Three protons in the 0h9/2 shell with an attraction in J = 2 pairs alone: bounds on the ground state

Three protons occupy one j = 9/2 orbit, a finite basis of 10 states. In MeV,
H = −n₂,
where n_J counts the pairs of angular momentum J = 0, 2, …, 8. The lowest level thus has as many J = 2 pairs as its quantum numbers permit. Bound E, the lowest of the ten levels with any total spin I.

After allowing for any numerical error, bounds are rounded outwards (lower ones down, upper ones up). Gaps and percentages come from the printed numbers.

⟨H⟩ depends only on the mean n_J ≥ 0, so minimizing it under any conditions that every state obeys bounds E from below. There are 3·2/2 = 3 pairs, so E ≥ 3·(−1) = −3. That minimum has n₂ = 3.

The square of the rank-k multipole operator (k = 1, …, 9) can't be negative. Recoupled into pairs, it is G_k = 3 + 2 Σ R_k(J) n_J ≥ 0, with R_k(J) = −10{9/2 9/2 J; 9/2 9/2 k} (a 6j symbol). With v particles unpaired (the seniority), the quasi-spin Casimir gives n₀ = (3 − v)(9 − v)/20. The levels divide into 1 with v = 1 and 9 with v = 3, so n₀ ≤ 4/5.

Of these 10 inequalities the minimum violates two. Each step imposes the violated one that raises the bound most.
1. G₁ = 3 − (198 n₀ + 174 n₂ + 118 n₄ + 30 n₆ − 90 n₈)/99 is −25/11 there. Imposing G₁ ≥ 0 gives E ≥ −2.15, at n₂ = 189/88 and n₈ = 75/88. In its place, G₉ (which was −0.27) would give −2.75.
Now all 10 hold. The linear program's multipliers give a certificate, in which no term after the first is negative in this sector. Using Σ n_J = 3,
H = −189/88 + (12/11) n₀ + (26/33) n₄ + (5/11) n₆ + (3/8) G₁ ≥ −189/88.
Leaving out one group at a time, the linear program falls to −3.00 without the odd-rank G_k, and can spare seniority or the even-rank G_k.

Trial states in this sector bound E from above. The one of seniority 1, with n_J ≈ 0.80, 0.25, 0.45, 0.65, 0.85, gives E ≤ −0.24. The best vector in 10 determinants (3 ms), with n_J ≈ 0, 1.58, 0.42, 0.01, 1.00, gives E ≤ −1.57. The best vector's excess of 0.58 MeV over −2.15 comes from the certificate's terms (multiplier times value in the unrounded state), led by (26/33)·0.420 for n₄ (57%) and (3/8)·0.636 for G₁ (41%). The other 2% is rounding and smaller terms.

For O of the form a†a†a† (T1) or a†a†a (T2), the three-body terms of O†O + OO† ≥ 0 cancel, which leaves 22 matrix conditions on the n_J, of size ≤ 5. Step 1 violates five, above all T2 at rank 15/2. That one implies 96 n₀ − 76 n₂ + 257 n₄ + 32 n₆ + 63 n₈ ≥ 0, where step 1 has −110, and this cut alone gives −1.87. With all 22, a minimum (uncertified) has n_J ≈ 0.00, 1.78, 0.34, 0.00, 0.88.
conditions | E ≥ | gap | time
sum rules | −3.00 | 115% | <1 ms
linear program | −2.15 | 47% | <1 ms
+ T1 | −2.15 | 47% | 10 ms
+ T2 | −1.79 | 18% | 30 ms
Gaps to the upper bound are shares of the 1.24 MeV of binding below −0.33, the mean energy of all states. So −1.79 ≤ E ≤ −1.57 MeV, with the lower bound from the T2 row, whose own certificate isn't printed.

For neighbouring particle numbers, the two lower bounds and the upper one are:
protons | levels | linear program | + T1, T2 | E ≤
2 | 5 | −1.00 | −1.00 | −0.99
3 | 10 | −2.15 | −1.79 | −1.57
4 | 18 | −3.22 | −2.39 | −2.06
5 | 20 | −3.88 | −2.88 | −2.69
The second difference E(2) + E(4) − 2E(3) is therefore between −0.25 and 0.53 MeV. Its sign is left open.